Which operators carry a lower bound: one N=O bond and two lone pairs of nitroxyl with its O–N–H angle at 180°

Nitroxyl (HNO, SMILES N=O), with its O–N–H angle set to 180°. It lies in the xy plane. Bond lengths in Å: N–O 1.20. We keep 8 electrons in 6 localized RHF/6-31G orbitals, and freeze the other 8. Filled in the mean field: 1 = σ(N–O), 2 = p(N), 3 = πz(N–O), 4 = p(O). Empty: 5 = πz*(N–O), 6 = σ*(N–O).

Let a_p and b_p remove an up and a down electron from orbital p, and E_pq = a_p†a_q + b_p†b_q. Then H = Σ h_pq E_pq + ½ Σ (pq|rs) (E_pq E_rs − δ_qr E_ps) is defined by these rounded integrals, with h_pq = h_qp and (pq|rs) = (qp|rs) = (rs|pq). Any others are set to zero. That can drop small repulsion integrals, apart from their mean field, which we add to h. With that and the rounding, this H is only a model of the active space. Energies are in millihartree.
h11 = −5648, h22 = −3900, h33 = −4329, h44 = −4453, h55 = −4102, h66 = −4211, h16 = 186, h24 = −179, h35 = 204
(11|11) = 875, (11|22) = 575, (11|33) = 614, (11|44) = 638, (11|55) = 618, (11|66) = 808, (22|22) = 692, (22|33) = 461, (22|44) = 366, (22|55) = 542, (22|66) = 566, (33|33) = 565, (33|44) = 574, (33|55) = 564, (33|66) = 609, (44|44) = 825, (44|55) = 531, (44|66) = 654, (55|55) = 614, (55|66) = 630, (66|66) = 805
(12|12) = 45, (13|13) = 62, (14|14) = 45, (15|15) = 30, (16|16) = 205, (23|23) = 14, (24|24) = 3, (25|25) = 23, (26|26) = 36, (34|34) = 24, (35|35) = 191, (36|36) = 32, (45|45) = 18, (46|46) = 36, (56|56) = 44
(11|16) = −20, (11|24) = 16, (11|35) = −21, (22|16) = 134, (22|24) = 6, (22|35) = 134, (33|16) = −44, (33|24) = 3, (33|35) = −60, (44|16) = −173, (44|24) = −2, (44|35) = −183, (55|16) = 15, (55|35) = 15, (66|16) = −35, (66|24) = 7, (66|35) = −36
(12|14) = 19, (12|26) = 38, (12|46) = −6, (13|15) = 5, (13|36) = −3, (13|56) = 47, (14|26) = 11, (14|46) = −36, (15|36) = 29, (15|56) = 9, (16|24) = 4, (16|35) = 153, (23|25) = 17, (23|34) = 2, (24|35) = 4, (25|34) = 2, (25|45) = −2, (26|46) = −2, (34|45) = −20

E₀ is the lowest energy of this finite-basis H for 8 electrons with total spin 0. ⟨H⟩ is linear in the moments γ_pq = ⟨E_pq⟩ and Γ(pq|rs) = ⟨E_pq E_rs⟩ − δ_qr γ_ps, the spin-free one- and two-electron reduced density matrices (RDMs). As H is real, we can take the state to be real, with γ_pq = γ_qp and Γ(pq|rs) = Γ(rs|pq) = Γ(qp|sr). Minimizing ⟨H⟩ over all values of the moments that meet a chosen set of necessary conditions is a semidefinite program, and gives a lower bound (the variational 2-RDM method, or bootstrap).

Our operators are the excitations E_pq, the triplet excitations M_pq = √6 b_p†a_q, the singlet pairs S_pq = b_q a_p + b_p a_q, the triplet pairs T_pq = √6 a_q a_p, the hole pairs S† and T†, and c_p = √2 a_p and c†. The square roots only clear fractions. Averaging a state over all directions of its spin leaves γ and Γ unchanged, so we always do so, for trial states too. Then γ and Γ determine the averages of our operators' products. Normal ordering gives
⟨E_pq†E_rs⟩ = δ_pr γ_qs + Γ(qp|rs)
⟨M_pq†M_rs⟩ = 3δ_pr γ_qs − Γ(qp|rs) − 2Γ(qs|rp)
⟨S_pq†S_rs⟩ = Γ(pr|qs) + Γ(ps|qr)
⟨T_pq†T_rs⟩ = Γ(pr|qs) − Γ(ps|qr)
For holes, add 2δ_pq w_rs + 2δ_rs w_pq − δ_ps w_rq − δ_rq w_ps to each Γ(pq|rs), where w = δ − γ.

The N-representability conditions that we impose are:
- Sum rules, two for the number of electrons and one for the total spin: R = Σ γ_pp − 8, R_pq = Σ_r Γ(pq|rr) − 7γ_pq and V_pq = Σ_r Γ(pr|rq) + 2γ_pq are zero.
- Box bounds: 0 ≤ γ_pp ≤ 2, 0 ≤ Γ(pp|qq) ≤ 4, and any other γ is within ±1 and Γ within ±2.
- ⟨A†A⟩ ≥ 0 for each single operator A above.
- The square O†O has ⟨O†O⟩ ≥ 0 for every real combination O of the operators in a chosen basis, so that their moment matrix ⟨A†B⟩ is positive semidefinite. It has a block for each type of operator, and the constant 1 counts as type E. Complete blocks give the P (S, T), Q (S†, T†) and G (E, M) conditions.

This H is small enough to diagonalize, so we do that first. To make a trial state, we take the main kets of the exact lowest state, and optimize and round their amplitudes. This trial state, which we don't normalize, gives an upper bound. In its kets, pq creates the singlet pair a_p†b_q† + a_q†b_p†, and pp creates a_p†b_p†.
ψ = 200|11 22 33 44⟩ − 43|11 22 44 55⟩ − 36|11 24 33 55⟩ − 33|11 33 44 55⟩ − 19|11 22 33 55⟩ − 12|22 33 44 66⟩ − 7|16 22 35 44⟩ + 6|11 22 35 44⟩ + 5|13 22 44 56⟩ + 5|22 44 55 66⟩ − 3|11 22 33 66⟩ − 3|11 33 44 66⟩ + 3|16 22 33 55⟩ − 3|16 33 44 55⟩ − 2|14 26 33 55⟩ + 2|24 33 55 66⟩
Its energy is U ≈ −21266.556, and its correlation energy, counted from its first ket, is 90. The orbitals hold 1.98, 1.90, 1.91, 1.93, 0.27 and 0.02 electrons, each rounded separately. By the gap we mean U minus the lower bound, and by a gain or loss a rise or fall of the lower bound. We also use E₀ to judge our progress and decide when to stop.

We start with all 157 operators in the basis. The bound is then −21273.20, and the gap is 6.64. Adding the T1 and T2 conditions as well, ⟨O†O + OO†⟩ ≥ 0 for every cubic O, would leave 1.860. The question is which of our operators the bound needs, if we let the gap grow to a limit of about 24. Choices are made before rounding, and ties or very near ties are broken arbitrarily. Gains, losses and computed bounds follow from the rounded gaps, so a very small gain or loss shows as zero. Moments, matrix entries, weights and other diagnostics are each rounded from unrounded values, so they can disagree in the last digits, or show as zero when small. Numbers are computed in floating point unless they are called proved. Proved bounds are rounded outwards, and the windows between them come from the printed numbers, as do percentages. By the minimizer we mean the optimal moments, taken near their analytic centre if they aren't unique.

Leaving aside the smallest blocks:
block | operators | gap without it | gap with no other block
E | 37 | 155.0 | 114.6
M | 36 | 8.24 | 1189
S | 21 | 9.52 | 4411
S† | 21 | 24.25 | 3557
T | 15 | 6.64 | 8137
T† | 15 | 13.42 | 7992

The dual solution is a certificate: it writes ⟨H⟩ as the bound plus nonnegative terms, such as weighted squares. A term's slack is its value in ψ, so the slacks add up to the gap and show where the bound, or ψ, falls short. In a tight certificate, an operator's square can therefore have a large weight only if the operator nearly annihilates ψ. A certificate's split into squares isn't unique, so squares that we quote in different places can come from different splits.

These are some of the certificate's main squares:
weight | operator | slack
673 | E16 + 0.26 E35 − 0.21 E44 + 0.2 E22 + … | 0.9
175 | E35 + 0.43 E22 − 0.42 E44 + 0.28 E42 + … | 0.7
154 | E56 + 0.53 E31 − 0.13 E13 + 0.09 E15 + … | 0.4
82 | S66 + 0.17 S55 + 0.07 S11 + 0.06 S22 + … | 0.6
78 | M16 + 0.27 M35 + 0.2 M42 − 0.14 M24 + … | 0.2
77 | S11† + 0.27 S33† + 0.14 S44† + 0.13 S22† + … | 0.2
56 | S44† + 0.6 S24† + 0.27 S22† − 0.19 S16† + … | 0.2
38 | S33† − 0.3 S35† + 0.23 S55† − 0.11 S24† + … | 0.1
30 | S22† + 0.53 S24† + 0.44 S16† + 0.32 S35† + … | 0.2
Since E16 puts an electron into the nearly full σ(N–O), it nearly annihilates ψ, and its square averages to only 0.025 there.
To see why E22 and E44 go together, note that E22|11 22 33 44⟩ = E44|11 22 33 44⟩. So this ket of ψ is annihilated by E22 − E44. Its square averages to 0.13 in ψ, against 3.7 for E22 alone.
Since E56 takes an electron from the nearly empty σ*(N–O), it nearly annihilates ψ, and its square averages to only 0.019 there.

Losses from leaving out sum rules instead: the R_pp → 0.00; the other R_pq → 0.00; the spin rules → 27.5; all but R → 29.2.

We first remove the whole of blocks T, c and c†, which leaves a gap of 6.64. We then try removing each operator in turn, and drop E11, E23, E25, E32, E34, E43, E45, E52, E54, M11, M12, M13, M14, M15, M21, M22, M23, M25, M26, M31, M32, M34, M36, M41, M43, M45, M46, M51, M52, M54, M56, M62, M63, M64, M65, S12, S13, S14, S15, S16, S23, S25, S26, S34, S35, S36, S45, S46, S56, S15†, S26†, S36†, T12†, T13†, T14†, T26† and T46†, which add little. That leaves a gap of 6.76. From here we remove one operator at a time. Removing an operator is like adding an infinite ε to its diagonal entry in the moment matrix. As ε grows, the bound falls at the rate Z, the operator's diagonal entry in the certificate's Gram matrix. But Z shrinks as other operators take over, at first over the range r = −Z/(dZ/dε). So Zr is a rough guide to the loss. It is usually too low, and far too low if the others can't take over fully. One extra solve gives Z and r for every operator, from the interior-point solver's Hessian on the central path at a barrier weight of gap/200. The first time, we try every removal by solving again. After that we try the four with the least Zr, five at random, and those that lost least when last tried. We take the one that loses least, and the tables show it with a random sample of the others that we tried.

Next we remove these, with the gap after each: M33 → 6.78; E14 → 6.81; T56† → 6.86; E12 → 6.91; the constant → 6.97; T15† → 7.04; T36† → 7.04; E13 → 7.21.

With 65 operators left, the gap is 7.21. We try 12 removals, and show 9.
operator | Z | r | Zr | loss
E51 | 0.13 | 1.1 | 0.14 | 0.27
E63 | 0.13 | 1.5 | 0.20 | 0.25
E64 | 0.12 | 1.2 | 0.14 | 0.22
E65 | 0.15 | 0.44 | 0.066 | 0.19
M42 | 14 | 0.084 | 1.2 | 0.91
M61 | 0.53 | 2.7 | 1.4 | 1.65
S66 | 67 | 0.12 | 8.0 | 5.50
T24† | 35 | 0.0020 | 0.070 | 12.55
T35† | 44 | 0.0026 | 0.11 | 9.45
We remove E65, which moves an electron from πz*(N–O) to σ*(N–O).
The new minimizer has Γ(13|56) = −0.052 (−0.040 in ψ; coefficient 94 in ⟨H⟩, counting every term with this moment). For A = E56, B = E31, C = E65 and D = E51,
⟨A†A⟩ = γ66 + Γ(56|65) = 0.0295
⟨A†B⟩ = Γ(13|56) = −0.05155, ⟨B†B⟩ = γ11 + Γ(13|31) = 0.0936
⟨A†C⟩ = Γ(56|56) = 0.0238, ⟨B†C⟩ = Γ(13|65) = −0.0004, ⟨C†C⟩ = γ55 + Γ(56|65) = 0.30
⟨A†D⟩ = γ16 + Γ(15|56) = −0.015, ⟨B†D⟩ = Γ(13|51) = −0.046, ⟨C†D⟩ = Γ(15|65) = 0.00, ⟨D†D⟩ = γ11 + Γ(15|51) = 1.68
So O = A + 0.6B − 0.1C + 0.02D has ⟨O†O⟩ = −0.0014, against 0.0057 in ψ.

With 64 operators left, the gap is 7.40. We try 12 removals, and show 6.
operator | Z | r | Zr | loss
E51 | 0.13 | 1.1 | 0.14 | 0.28
E64 | 0.13 | 1.3 | 0.17 | 0.28
M44 | 2.5 | 0.037 | 0.093 | 0.31
S24 | 0.29 | 1.1 | 0.32 | 0.52
T24† | 35 | 0.0021 | 0.074 | 12.46
T35† | 43 | 0.0026 | 0.11 | 9.34
We remove E64, which moves an electron from p(O) to σ*(N–O).
The new minimizer has Γ(46|64) = −0.0267 (−0.018 in ψ; coefficient 36 in ⟨H⟩), Γ(46|46) = −0.076 (−0.03 in ψ; coefficient 36 in ⟨H⟩), γ44 = 1.91 and γ66 = 0.0275. For O = E46 + 0.04 E64,
⟨O†O⟩ = [γ66 + Γ(46|64)] + 0.0016[γ44 + Γ(46|64)] + 0.08Γ(46|46) = 0.0008 + 0.0030 − 0.0061 = −0.0023, against 0.0021 in ψ.

Next we remove these, with the gap after each: E51 → 7.95; M44 → 8.24; E62 → 8.55.

With 60 operators left, the gap is 8.55. We try 13 removals, and show 6.
operator | Z | r | Zr | loss
E46 | 60 | 0.0061 | 0.37 | 0.69
E63 | 0.14 | 1.5 | 0.21 | 0.41
E66 | 3.0 | 0.058 | 0.17 | 1.24
M24 | 6.9 | 0.20 | 1.4 | 1.43
M55 | 12 | 0.17 | 2.0 | 1.94
S44 | 0.29 | 4.0 | 1.2 | 1.86
We remove E63, which moves an electron from πz(N–O) to σ*(N–O).
The new minimizer has Γ(36|56) = −0.13 (0.00 in ψ; coefficient 0 in ⟨H⟩) and Γ(13|56) = −0.051 (−0.040 in ψ; coefficient 94 in ⟨H⟩). For A = E56, B = E31 and C = E63,
⟨A†A⟩ = γ66 + Γ(56|65) = 0.028
⟨A†B⟩ = Γ(13|56) = −0.051, ⟨B†B⟩ = γ11 + Γ(13|31) = 0.093
⟨A†C⟩ = Γ(36|56) = −0.127, ⟨B†C⟩ = Γ(13|63) = 0.00, ⟨C†C⟩ = γ33 + Γ(36|63) = 1.88
So O = A + 0.5B + 0.07C has ⟨O†O⟩ = −0.0083, against 0.012 in ψ.

With 59 operators left, the gap is 8.96. We try 12 removals, and show 9.
operator | Z | r | Zr | loss
E46 | 57 | 0.0072 | 0.41 | 0.94
S25† | 10 | 0.043 | 0.43 | 1.07
S46† | 4.9 | 0.15 | 0.74 | 0.63
S66† | 1.1 | 2.0 | 2.2 | 4.56
T16† | 130 | 0.0010 | 0.13 | 69.3
T24† | 40 | 0.0023 | 0.092 | 75.9
T34† | 28 | 0.0074 | 0.21 | 0.77
T35† | 41 | 0.0031 | 0.13 | 9.26
T45† | 29 | 0.051 | 1.5 | 1.30
We remove S46†, which puts a singlet pair into p(O) and σ*(N–O). That makes E44 matter more: its loss rises from 190.1 to 701.
The new minimizer has Γ(11|44) = 3.77 (3.82 in ψ). For A = S14† and B = S46†,
⟨A†A⟩ = 2 − γ11 − γ44 + Γ(11|44) + Γ(14|41) = 0
⟨A†B⟩ = −γ16 + Γ(14|46) + Γ(16|44) = 0.020, ⟨B†B⟩ = 2 − γ44 − γ66 + Γ(44|66) + Γ(46|64) = 0.08
So O = A − 0.2B has ⟨O†O⟩ = −0.0048, against 0.00059 in ψ.

With 58 operators left, the gap is 9.59. We try 16 removals, and show 8.
operator | Z | r | Zr | loss
E33 | 0.90 | 0.18 | 0.16 | 57.0
M42 | 14 | 0.15 | 2.1 | 2.15
M53 | 0.67 | 2.3 | 1.5 | 2.80
S25† | 11 | 0.049 | 0.54 | 1.00
T16† | 138 | 0.0010 | 0.14 | 69.1
T23† | 31 | 0.039 | 1.2 | 1.99
T25† | 29 | 0.011 | 0.32 | 0.74
T35† | 39 | 0.0033 | 0.13 | 9.06
We remove T25†, which puts a triplet pair into p(N) and πz*(N–O).
The new minimizer has γ55 = 0.33 (0.27 in ψ) and Γ(33|44) = 3.61 (3.67 in ψ). For A = T25† and B = T34†,
⟨A†A⟩ = 6 − 3γ22 − 3γ55 + Γ(22|55) − Γ(25|52) = 0
⟨A†B⟩ = Γ(23|54) − Γ(24|53) = 0.028, ⟨B†B⟩ = 6 − 3γ33 − 3γ44 + Γ(33|44) − Γ(34|43) = 0.002
So O = A − B has ⟨O†O⟩ = −0.054, against 0.0012 in ψ.

With 57 operators left, the gap is 10.33. We try 22 removals, and show 5.
operator | Z | r | Zr | loss
E21 | 24 | 0.46 | 11 | 26.5
E36 | 79 | 0.014 | 1.1 | 1.14
S56† | 1.4 | 0.86 | 1.2 | 2.17
T34† | 35 | 0.022 | 0.77 | 1.92
T45† | 35 | 0.11 | 3.9 | 7.61
We remove E36, which moves an electron from σ*(N–O) to πz(N–O).
The new minimizer has Γ(36|65) = 0.020 (0.000 in ψ; coefficient 0 in ⟨H⟩), Γ(13|36) = 0.029 (0.005 in ψ; coefficient −6 in ⟨H⟩), Γ(13|56) = −0.058 (−0.040 in ψ; coefficient 94 in ⟨H⟩), γ11 = 1.98, γ16 = −0.026, γ66 = 0.032, Γ(13|31) = −1.88, Γ(36|63) = −0.032 and Γ(56|65) = 0.004. For O = E36 − 0.9 E56 − 0.5 E31,
⟨O†O⟩ = [γ66 + Γ(36|63)] + 0.81[γ66 + Γ(56|65)] + 0.25[γ11 + Γ(13|31)] − 1.8Γ(36|65) − [γ16 + Γ(13|36)] + 0.9Γ(13|56) = 0.000 + 0.029 + 0.025 − 0.036 − 0.003 − 0.052 = −0.037, against 0.0046 in ψ.

With 56 operators left, the gap is 11.47. We try 11 removals, and show 8.
operator | Z | r | Zr | loss
E15 | 5.1 | 0.013 | 0.066 | 0.41
M35 | 13 | 0.078 | 1.0 | 2.14
M61 | 0.65 | 3.9 | 2.5 | 3.83
S11 | 0.30 | 2.1 | 0.63 | 1.39
S23† | 62 | 0.076 | 4.7 | 55.9
S44† | 74 | 0.30 | 22 | 312
S56† | 1.6 | 0.80 | 1.3 | 1.71
T24† | 31 | 0.0038 | 0.12 | 75.9
We remove E15, which moves an electron from πz*(N–O) to σ(N–O).
The new minimizer has Γ(15|65) = −0.09 (0.00 in ψ; coefficient 18 in ⟨H⟩), Γ(15|51) = −0.32 (−0.26 in ψ; coefficient 30 in ⟨H⟩), γ55 = 0.32, γ66 = 0.03 and Γ(56|65) = 0.00. For O = E15 + 0.8 E56,
⟨O†O⟩ = [γ55 + Γ(15|51)] + 0.64[γ66 + Γ(56|65)] + 1.6Γ(15|65) = 0.000 + 0.019 − 0.144 = −0.125, against 0.015 in ψ.

Next we remove S11, which leaves a gap of 13.27.

With 54 operators left, the gap is 13.27. We try 12 removals, and show 7.
operator | Z | r | Zr | loss
M61 | 0.79 | 4.1 | 3.2 | 4.52
S44 | 0.32 | 3.2 | 1.0 | 1.69
S44† | 76 | 0.35 | 27 | 352
S56† | 1.6 | 0.82 | 1.3 | 1.62
T34† | 33 | 0.031 | 1.0 | 2.08
T35† | 43 | 0.0031 | 0.13 | 79.9
T45† | 37 | 0.10 | 3.7 | 6.97
We remove S56†, which puts a singlet pair into πz*(N–O) and σ*(N–O).
The new minimizer has Γ(11|33) = 3.765 (3.793 in ψ) and Γ(15|36) = −0.05 (0.02 in ψ; coefficient 58 in ⟨H⟩). For A = S13† and B = S56†,
⟨A†A⟩ = 2 − γ11 − γ33 + Γ(11|33) + Γ(13|31) = 0
⟨A†B⟩ = Γ(15|36) + Γ(16|35) = −0.24, ⟨B†B⟩ = 2 − γ55 − γ66 + Γ(55|66) + Γ(56|65) = 1.69
So O = A + 0.1B has ⟨O†O⟩ = −0.031, against 0.0009 in ψ.

Next we remove S13†, which leaves a gap of 14.89.

With 52 operators left, the gap is 14.89. We try 15 removals, and show 7.
operator | Z | r | Zr | loss
E66 | 6.3 | 0.060 | 0.38 | 50.7
M42 | 15 | 0.38 | 5.7 | 3.96
S24 | 0.56 | 1.5 | 0.84 | 2.48
S33 | 0.34 | 3.8 | 1.3 | 3.00
S23† | 48 | 0.10 | 4.8 | 54.6
T16† | 131 | 0.0012 | 0.16 | 139.5
T34† | 33 | 0.031 | 1.0 | 1.34
We remove T34†, which puts a triplet pair into πz(N–O) and p(O). That makes E44 matter more: its loss rises from 723 to 1248.
The new minimizer has γ55 = 0.41 (0.27 in ψ) and Γ(33|44) = 3.53 (3.67 in ψ). For A = T34† and B = T45†,
⟨A†A⟩ = 6 − 3γ33 − 3γ44 + Γ(33|44) − Γ(34|43) = 0
⟨A†B⟩ = 3γ35 + Γ(34|45) − Γ(35|44) = −0.08, ⟨B†B⟩ = 6 − 3γ44 − 3γ55 + Γ(44|55) − Γ(45|54) = 0.01
So O = A + 0.9B has ⟨O†O⟩ = −0.14, against 0.001 in ψ.

With 51 operators left, the gap is 16.23. We try 13 removals, and show 5.
operator | Z | r | Zr | loss
E31 | 61 | 0.10 | 6.1 | 8.88
E41 | 30 | 0.46 | 14 | 152.2
M24 | 4.1 | 0.30 | 1.2 | 1.75
S44 | 0.41 | 3.3 | 1.4 | 2.30
T24† | 33 | 0.0049 | 0.16 | 75.4
We remove M24, which moves an electron from p(O) to p(N) and flips its spin.
The new minimizer has Γ(25|54) = −0.26 (−0.08 in ψ; coefficient −4 in ⟨H⟩) and Γ(33|55) = 0.89 (0.36 in ψ). For A = M42, B = M24, C = M35 and D = M55,
⟨A†A⟩ = 3γ22 − 2Γ(22|44) − Γ(24|42) = 0.253
⟨A†B⟩ = −3Γ(24|24) = −0.153, ⟨B†B⟩ = 3γ44 − 2Γ(22|44) − Γ(24|42) = 0.41
⟨A†C⟩ = −Γ(24|35) − 2Γ(25|34) = −0.074, ⟨B†C⟩ = −2Γ(23|54) − Γ(24|53) = −0.080, ⟨C†C⟩ = 3γ55 − 2Γ(33|55) − Γ(35|53) = 0.23
⟨A†D⟩ = −Γ(24|55) − 2Γ(25|54) = 0.165, ⟨B†D⟩ = −Γ(24|55) − 2Γ(25|54) = 0.165, ⟨C†D⟩ = −3Γ(35|55) = 0.084, ⟨D†D⟩ = 3γ55 − 3Γ(55|55) = 0.44
So O = A + 0.7B + 0.7C − 0.7D has ⟨O†O⟩ = −0.089, against 0.11 in ψ.

With 50 operators left, the gap is 17.98. We try 14 removals, and show 8.
operator | Z | r | Zr | loss
E55 | 6.6 | 1.3 | 8.6 | 142.2
M53 | 1.7 | 4.6 | 7.8 | 35.1
M66 | 4.6 | 0.074 | 0.34 | 20.0
S22 | 0.78 | 3.8 | 3.0 | 4.72
S24 | 0.51 | 1.0 | 0.51 | 2.71
S44 | 0.49 | 3.1 | 1.5 | 2.70
T16† | 131 | 0.0015 | 0.20 | 139.3
T24† | 39 | 0.0046 | 0.18 | 75.4
We remove S44, which takes a singlet pair from p(O). That makes S44† matter more: its loss rises from 349 to 468.
The new minimizer has Γ(46|46) = −0.223 (−0.03 in ψ; coefficient 36 in ⟨H⟩), Γ(36|36) = −0.14 (0.00 in ψ; coefficient 32 in ⟨H⟩), Γ(26|26) = −0.121 (−0.03 in ψ; coefficient 36 in ⟨H⟩), Γ(22|22) = 1.54, Γ(23|23) = 0.06, Γ(24|24) = 0.06, Γ(33|33) = 1.90, Γ(34|34) = 0.07, Γ(44|44) = 1.62 and Γ(66|66) = 0.025. For O = S66 + 0.1 S22 + 0.1 S44 + 0.07 S33,
⟨O†O⟩ = 2Γ(66|66) + 0.02Γ(22|22) + 0.02Γ(44|44) + 0.0098Γ(33|33) + 0.4Γ(26|26) + 0.4Γ(46|46) + 0.28Γ(36|36) + 0.04Γ(24|24) + 0.028Γ(23|23) + 0.028Γ(34|34) = 0.132 (diagonal) − 0.171 (cross terms) = −0.039, against 0.093 in ψ.

Next we remove S33, which leaves a gap of 23.39.

Every removal that we try now would take the gap past our limit, so we stop. A check of all the removals shows that the cheapest, of M42, would raise it to 26.91. We end with these 48 operators, for which the bound is −21289.95 and the gap is 23.39:
Block E: E16, E21, E22, E24, E26, E31, E33, E35, E41, E42, E44, E46, E53, E55, E56, E61, E66
Block M: M16, M35, M42, M53, M55, M61, M66
Block S: S22, S24, S55, S66
Block S†: all but S13†, S15†, S26†, S36†, S46† and S56†
Block T†: T16†, T23†, T24†, T35†, T45†

Losses don't add. Two operators that can stand in for each other lose more together than the sum, and two that need each other lose less. We try a random 40 of the 622 pairs that share an orbital or a block. These are the three that lose most relative to the sum, the two that lose least, and three more at random:
A | B | without A | without B | without both
E22 | E33 | 1355 | 70.6 | 1470
E24 | E42 | 5.28 | 22.9 | 97.2
E31 | M16 | 8.8 | 62.3 | 241.6
E31 | M61 | 8.8 | 7.5 | 15.4
E46 | E55 | 141.7 | 140.6 | 244.0
M35 | M53 | 3.91 | 35.7 | 138.2
S11† | S35† | 489 | 511 | 973
S16† | S35† | 699 | 511 | 902

For a proof in whole numbers, we take the conditions that we chose, and leave out operators or split blocks wherever that loses little. We then search for whole numbers near their sum-of-squares certificate for 20⟨H⟩, by lattice reduction and simulated annealing, having found nothing good enough for 2⟨H⟩, 4⟨H⟩ or 10⟨H⟩. Each Gram matrix Z below is given by its lower triangle. It is positive semidefinite, since in Gaussian elimination every pivot is positive, and so Σ Z_AB ⟨A†B⟩ ≥ 0.

E16: 13373
E35: 3294 3630
E22: 2867 1999 1814
E44: −2559 −1944 −1560 1418
E42: 382 837 972 −729 812
E53: 2254 1233 861 −796 299 551
E66: −608 −137 −162 258 158 −113 459
E24: −58 −192 −347 354 −136 −88 301 325
E55: 670 347 211 −266 −53 160 −236 −156 154
E61: 1139 516 373 −341 116 251 −46 −27 70 118
E33: −282 −147 −296 188 −266 −85 −88 7 45 −38 108
Pivots: 13373, 2819, 606, 40, 16, 0.33, 28, 6.3, 0.62, 0.18, 0.03

E46: 3409
E26: 520 2532
E41: −660 770 446
E21: −164 820 339 309
Pivots: 3409, 2453, 9.1, 4.2

E56: 2605
E31: 1910 1419
Pivots: 2605, 19

M16: 2813
M35: 465 211
M66: −200 47 176
M42: 275 63 −38 41
M55: −132 −44 45 −30 36
M53: −250 −63 3 −27 15 26
M61: −217 −40 14 −22 12 20 17
Pivots: 2813, 134, 114, 4.5, 4.5, 0.21, 0.02

S66: 1097
S55: 163 27
S24: −121 −19 14
S22: 118 18 −13 13
Pivots: 1097, 2.8, 0.28, 0.10

S44†: 1368
S16†: −360 1179
S35†: −200 760 1118
S33†: 120 −30 −324 1038
S11†: 225 110 50 310 814
S24†: 664 50 20 20 190 660
S22†: 83 380 170 70 225 257 519
S55†: 90 90 13 244 150 −1 97 101
S66†: 180 8 0 160 130 101 62 57 53
Pivots: 1368, 1084, 627, 877, 662, 281, 276, 0.25, 0.03

S14†: 998
S12†: 677 462
Pivots: 998, 2.8

S34†: 2011
S23†: 676 1291
S45†: −500 −220 789
S25†: −54 240 536 499
Pivots: 2011, 1064, 662, 2.4

T16†: 5645
T24†: −170 1449
T35†: 180 −20 855
Pivots: 5645, 1444, 849

T45†: 435
T23†: −386 359
Pivots: 435, 16

Single squares, with |O|² = O†O: 3722|E36|² + 755|S13†|² + 922|T25†|² + 207|T12†|²
Sum rules: −41428 R + 7097 R11 − 1120 R16 + 3734 R22 − 714 R24 + 4428 R33 − 840 R35 + 4665 R44 + 5263 R55 + 7899 R66 + 25 V11 − 120 V16 + 308 V22 − 1272 V24 − 962 V33 + 200 V35 − 569 V44 + 575 V55 − 2120 V66
Subtract the averages of all these from 20⟨H⟩. For example, these coefficients of 20⟨H⟩ split as follows:
Γ(12|21): 900 = −207 (single squares) + 309 (E) + 462 (S†) + 333 (sum rules) + 3 (remainder)
Γ(13|31): 1240 = 755 (single squares) + 1419 (E) − 937 (sum rules) + 3 (remainder)
Γ(14|41): 900 = 446 (E) + 998 (S†) − 544 (sum rules)
Γ(16|35): 6120 = 5540 (E) + 580 (M)
Γ(34|43): 480 = 2011 (S†) − 1531 (sum rules)
Γ(35|35): 3820 = 2466 (E) + 378 (M) + 976 (S†)
Γ(35|44): −7320 = −5480 (E) − 1000 (S†) − 840 (sum rules)
Γ(35|53): 3820 = 4181 (E) − 237 (M) + 1118 (S†) − 855 (T†) − 387 (sum rules)
The remainder is −425752 − 40γ11 + 3Γ(12|21) + 3Γ(13|31) + 11Γ(22|66) + 2Γ(23|32) + 29Γ(33|66) + 40Γ(66|66), which by the box bounds is at least −425848.
So E₀ ≥ −425848/20. The computed bound was −21289.95, so this shorter proof gives up 2.45.

With the trial state, we have proved −21292.40 ≤ E₀ ≤ −21266.55, a window of 25.85, or 29% of ψ's correlation energy. Our earlier diagonalization gave E₀ ≈ −21268.17, so the lower bound is off by 24.23 and the upper by 1.62.